The head of the 2 ← 0 band of ⁷⁵As³¹P

For the ¹Σ⁺ state of ⁷⁵As³¹P, let ρ = r/(2.024 Å) > 0 be the scaled bond length and z = 1 − 1/ρ. At rotational quantum number J, in cm⁻¹,

H_J = 0.1878(−d²/dρ² + J(J + 1)/ρ²) + V, V = 481800z² − 544000z³ − 937000z⁴ + 580000z⁵ + 34000000z⁶.

The constant B = 0.1878 belongs to the reduced mass 21.914 u. V was fitted to CCSD(T)/def2-TZVPP energies from 1.80 to 2.28 Å (rms error 3 cm⁻¹ about its unrounded minimum) and made to keep a single well outside that range; the rounded numbers define H_J.

Its eigenvalues are E(v, J), v = 0, 1, …. The R branch has lines R(J) = E(2, J + 1) − E(0, J). Find a J at which they stop rising and turn back, and prove it. All claims are about this model, not about experiment.

Bounds, including derived ones, are rounded outwards (lower ones down, upper ones up). Widths come from the rounded bounds, not all of which are printed.

An uncertified grid solution has rotational constants B₀ = 0.187425 and B₂ = 0.185915. With m = J + 1 the lines are then near 1190.37 + 0.37334m − 0.00151m², highest at J ≈ 122.6. The centrifugal term −4Dm³, with D = 0.1878²/481800 = 7.32×10⁻⁸, moves this to 118.47, and the grid's own lines peak at J = 117. A proof needs opposite signs for

R(117) − R(116) = E(2, 118) − E(2, 117) − E(0, 117) + E(0, 116),
R(118) − R(117) = E(2, 119) − E(2, 118) − E(0, 118) + E(0, 117).

Upper bounds alone decide neither. Sharp lower bounds up to v = 2 need a rough one on v = 3. Sturm's theorem gives V ≥ 394000(z − 0.0004)² − 1 on z < 1. This Kratzer potential has the exact levels 394000·0.9996²·(1 − g/n²) − 1, with g = 394000/0.1878 = 2097976.57 and n = v + ½ + √(g + (J + ½)²). Hence E(3, 116) ≥ 4406.9 (n = 1456.616933), E(3, 117) ≥ 4449.9 (n = 1456.697447), E(3, 118) ≥ 4493.3 (n = 1456.778645) and E(3, 119) ≥ 4537.1 (n = 1456.860527).

At J = 118, the 3 functions ρ^(1579.3 + k) exp(−1565ρ), k = 0, 1, 2, have Ritz values θ = 2917.541, 3504.268, 4086.838, rounded up. The residuals (H − θᵢ)φᵢ of the Ritz vectors have the Gram matrix

G ≈ [59.073, −13.834, −1.0768; −13.834, 231.60, −42.668; −1.0768, −42.668, 562.81].

The distances to 4493.3 are d = 1575.8, 989.03, 406.46. Lehmann's lower bounds are the eigenvalues of the matrix form of Temple's formula,

θᵢδᵢⱼ − Gᵢⱼ/√(dᵢdⱼ) ≈ [2917.503, 0.011, 0.001; 0.011, 3504.033, 0.067; 0.001, 0.067, 4085.453],

namely E(0, 118) ≥ 2917.502, E(1, 118) ≥ 3504.033 and E(2, 118) ≥ 4085.453.

The table's first two rows take their upper bounds from ρ^1579.3 to ρ^1581.3, times exp(−1565ρ), and each later row adds one power at either end. Widths of enclosures are relative to 2B = 0.3756, the spacing of lines near the band's origin. Bounds that are not printed are kept to 7 decimals. Lehmann's times leave out optimizing the Kratzer potential and the exponents.

lower bounds | width of E(0, 118) | width of E(2, 118) | R(117) − R(116) | R(118) − R(117) | time
Kratzer | 8540% | 34200% | [−161, 161] | [−161, 161] | 300 ms
Lehmann, 3 functions | 10% | 369% | [−1.5, 1.5] | [−1.5, 1.5] | 30 ms
Lehmann, 5 functions | 0.0033% | 363% | [−1.4, 1.4] | [−1.4, 1.4] | 30 ms
Lehmann, 7 functions | 2.7×10⁻⁵% | 0.26% | [0.0001, 0.0021] | [−0.0033, −0.0012] | 30 ms
Lehmann, 9 functions | 2.7×10⁻⁵% | 0.011% | [0.001054, 0.001135] | [−0.002312, −0.002225] | 40 ms
Lehmann, 11 functions | 2.7×10⁻⁵% | 8.0×10⁻⁵% | [0.0010954, 0.0010962] | [−0.0022676, −0.0022668] | 60 ms

Both signs are first decided with 7 functions. The last row gives

J | E(0, J) | E(2, J + 1) | R(J)
116 | [2830.3716041, 2830.3716042] | [4043.1275767, 4043.1275770] | [1212.7559725, 1212.7559729]
117 | [2873.7579644, 2873.7579645] | [4086.5150328, 4086.5150331] | [1212.7570683, 1212.7570687]
118 | [2917.5069809, 2917.5069810] | [4130.2617821, 4130.2617824] | [1212.7548011, 1212.7548015]

So the R branch of ⁷⁵As³¹P turns back at J = 117, about 22.4 cm⁻¹ above the band's origin. The rigid estimate 122.6 is 6 lines too late, and the corrected one, 118.47, is 1 line too late.

Gaps and ratios use the printed bounds unless stated. Intermediate decimals and uncertified values are each rounded from full precision, but the formula for the lines and both estimates of J use the printed constants.